Lehmann's and Ritz's bounds from two functions for a linear rotor in an axial field

(a) A linear rotor has H = L² + V with V = −2 cos²θ − (1/4) cos³θ, in units of its rotational constant. E₀ < E₁ < … are its levels among functions of θ alone. Enclose E₀ and E₁ with 2 × 2 matrices.
(b) As in (a), with V = −2 cos²θ − (1/2) cos³θ.
(c) As in (a), with V = −2 cos²θ − 2 cos³θ.

Bounds, including those on roots, are rounded outwards (lower ones down, upper ones up). Percentage gaps come from the rounded numbers as printed.

(a) Here ∇²ψ = ψ″ + ψ′ cot θ, with weight sin θ. With c = cos θ ∈ [−1, 1], V = −c³/4 − 2c².

Without V, level n is n(n + 1). Since
  V + 9/4 = −c³/4 − 2c² + 9/4 = (1 − c)[(c + 1)(c/4 + 2) + 1/4] ≥ 0
min–max gives E₂ ≥ 6 − 9/4 = 15/4.

Put K = H − 15/4, and take χ₁ = 1 and χ₂ = c. Then Kχ₁ = −c³/4 − 2c² − 15/4 and Kχ₂ = −c⁴/4 − 2c³ − 7c/4. Averaging over the normalized measure, ⟨cⁿ⁺²⟩/⟨cⁿ⟩ = (n + 1)/(n + 3) and odd moments vanish, so ⟨c²⟩ = 1/3, ⟨c⁴⟩ = 1/5, ⟨c⁶⟩ = 1/7 and ⟨c⁸⟩ = 1/9. Then
  A₁₁ = (χ₁, Kχ₁) = ⟨−c³/4 − 2c² − 15/4⟩ = −2/3 − 15/4 = −53/12
  A₁₂ = (χ₁, Kχ₂) = ⟨−c⁴/4 − 2c³ − 7c/4⟩ = −1/20
  A₂₂ = (χ₂, Kχ₂) = ⟨−c⁵/4 − 2c⁴ − 7c²/4⟩ = −2/5 − 7/12 = −59/60
  B₁₁ = (Kχ₁, Kχ₁) = ⟨c⁶/16 + c⁵ + 4c⁴ + 15c³/8 + 15c² + 225/16⟩ = 1/112 + 4/5 + 5 + 225/16 = 1391/70
  B₁₂ = (Kχ₁, Kχ₂) = ⟨c⁷/16 + c⁶ + 4c⁵ + 11c⁴/8 + 11c³ + 105c/16⟩ = 1/7 + 11/40 = 117/280
  B₂₂ = (Kχ₂, Kχ₂) = ⟨c⁸/16 + c⁷ + 4c⁶ + 7c⁵/8 + 7c⁴ + 49c²/16⟩ = 1/144 + 4/7 + 7/5 + 49/48 = 3779/1260
and the overlaps are S = [[1, 0], [0, 1/3]]. A is negative definite, with determinant 7813/1800.

Write E = 15/4 − s. Ritz's det(A + sS) = 0 is 600s² − 4420s + 7813 = 0, with roots of at least 4.421 and 2.944. Lehmann's det(B + sA) = 0 is 9188088s² − 69314504s + 125788533 = 0, with roots of at most 4.506 and 3.039. The latter is Ritz's method for 1/K on the vectors Kχ, and gives lower bounds on E₀ and E₁, since K has no third negative level.

So −0.756 ≤ E₀ ≤ −0.671 and 0.711 ≤ E₁ ≤ 0.806, gaps of 5.6% and 6.3% of the numerical spacing. The uncertified numerical values are −0.7362 and 0.7770.

(b) With c = cos θ ∈ [−1, 1], V = −c³/2 − 2c².

Without V, level n is n(n + 1). Since
  V + 5/2 = −c³/2 − 2c² + 5/2 = (1 − c)[(c + 1)(c/2 + 2) + 1/2] ≥ 0
min–max gives E₂ ≥ 6 − 5/2 = 7/2.

Put K = H − 7/2, and take χ₁ = 1 and χ₂ = c. Then Kχ₁ = −c³/2 − 2c² − 7/2 and Kχ₂ = −c⁴/2 − 2c³ − 3c/2. Averaging over the normalized measure, ⟨cⁿ⁺²⟩/⟨cⁿ⟩ = (n + 1)/(n + 3) and odd moments vanish, so ⟨c²⟩ = 1/3, ⟨c⁴⟩ = 1/5, ⟨c⁶⟩ = 1/7 and ⟨c⁸⟩ = 1/9. Then
  A₁₁ = (χ₁, Kχ₁) = ⟨−c³/2 − 2c² − 7/2⟩ = −2/3 − 7/2 = −25/6
  A₁₂ = (χ₁, Kχ₂) = ⟨−c⁴/2 − 2c³ − 3c/2⟩ = −1/10
  A₂₂ = (χ₂, Kχ₂) = ⟨−c⁵/2 − 2c⁴ − 3c²/2⟩ = −2/5 − 1/2 = −9/10
  B₁₁ = (Kχ₁, Kχ₁) = ⟨c⁶/4 + 2c⁵ + 4c⁴ + 7c³/2 + 14c² + 49/4⟩ = 1/28 + 4/5 + 14/3 + 49/4 = 1864/105
  B₁₂ = (Kχ₁, Kχ₂) = ⟨c⁷/4 + 2c⁶ + 4c⁵ + 5c⁴/2 + 10c³ + 21c/4⟩ = 2/7 + 1/2 = 11/14
  B₂₂ = (Kχ₂, Kχ₂) = ⟨c⁸/4 + 2c⁷ + 4c⁶ + 3c⁵/2 + 6c⁴ + 9c²/4⟩ = 1/36 + 4/7 + 6/5 + 3/4 = 803/315
and the overlaps are S = [[1, 0], [0, 1/3]]. A is negative definite, with determinant 187/50.

Write E = 7/2 − s. Ritz's det(A + sS) = 0 is 150s² − 1030s + 1683 = 0, with roots of at least 4.186 and 2.679. Lehmann's det(B + sA) = 0 is 494802s² − 3498236s + 5905493 = 0, with roots of at most 4.285 and 2.786.

So −0.785 ≤ E₀ ≤ −0.686 and 0.714 ≤ E₁ ≤ 0.821, gaps of 6.4% and 6.9% of the numerical spacing. The uncertified numerical values are −0.7564 and 0.7884.

(c) With c = cos θ ∈ [−1, 1], V = −2c³ − 2c².

Without V, level n is n(n + 1). Since
  V + 4 = −2c³ − 2c² + 4 = (1 − c)[2(c + 1)² + 2] ≥ 0
min–max gives E₂ ≥ 6 − 4 = 2.

Put K = H − 2, and take χ₁ = 1 and χ₂ = c. Then Kχ₁ = −2c³ − 2c² − 2 and Kχ₂ = −2c⁴ − 2c³. Averaging over the normalized measure, ⟨cⁿ⁺²⟩/⟨cⁿ⟩ = (n + 1)/(n + 3) and odd moments vanish, so ⟨c²⟩ = 1/3, ⟨c⁴⟩ = 1/5, ⟨c⁶⟩ = 1/7 and ⟨c⁸⟩ = 1/9. Then
  A₁₁ = (χ₁, Kχ₁) = ⟨−2c³ − 2c² − 2⟩ = −2/3 − 2 = −8/3
  A₁₂ = (χ₁, Kχ₂) = ⟨−2c⁴ − 2c³⟩ = −2/5
  A₂₂ = (χ₂, Kχ₂) = ⟨−2c⁵ − 2c⁴⟩ = −2/5
  B₁₁ = (Kχ₁, Kχ₁) = ⟨4c⁶ + 8c⁵ + 4c⁴ + 8c³ + 8c² + 4⟩ = 4/7 + 4/5 + 8/3 + 4 = 844/105
  B₁₂ = (Kχ₁, Kχ₂) = ⟨4c⁷ + 8c⁶ + 4c⁵ + 4c⁴ + 4c³⟩ = 8/7 + 4/5 = 68/35
  B₂₂ = (Kχ₂, Kχ₂) = ⟨4c⁸ + 8c⁷ + 4c⁶⟩ = 4/9 + 4/7 = 64/63
and the overlaps are S = [[1, 0], [0, 1/3]]. A is negative definite, with determinant 68/75.

Write E = 2 − s. Ritz's det(A + sS) = 0 is 75s² − 290s + 204 = 0, with roots of at least 2.94 and 0.92. Lehmann's det(B + sA) = 0 is 7497s² − 36134s + 36308 = 0, with roots of at most 3.4 and 1.43.

So −1.40 ≤ E₀ ≤ −0.94 and 0.57 ≤ E₁ ≤ 1.08, gaps of 22% and 25% of the numerical spacing. The uncertified numerical values are −1.108 and 0.966.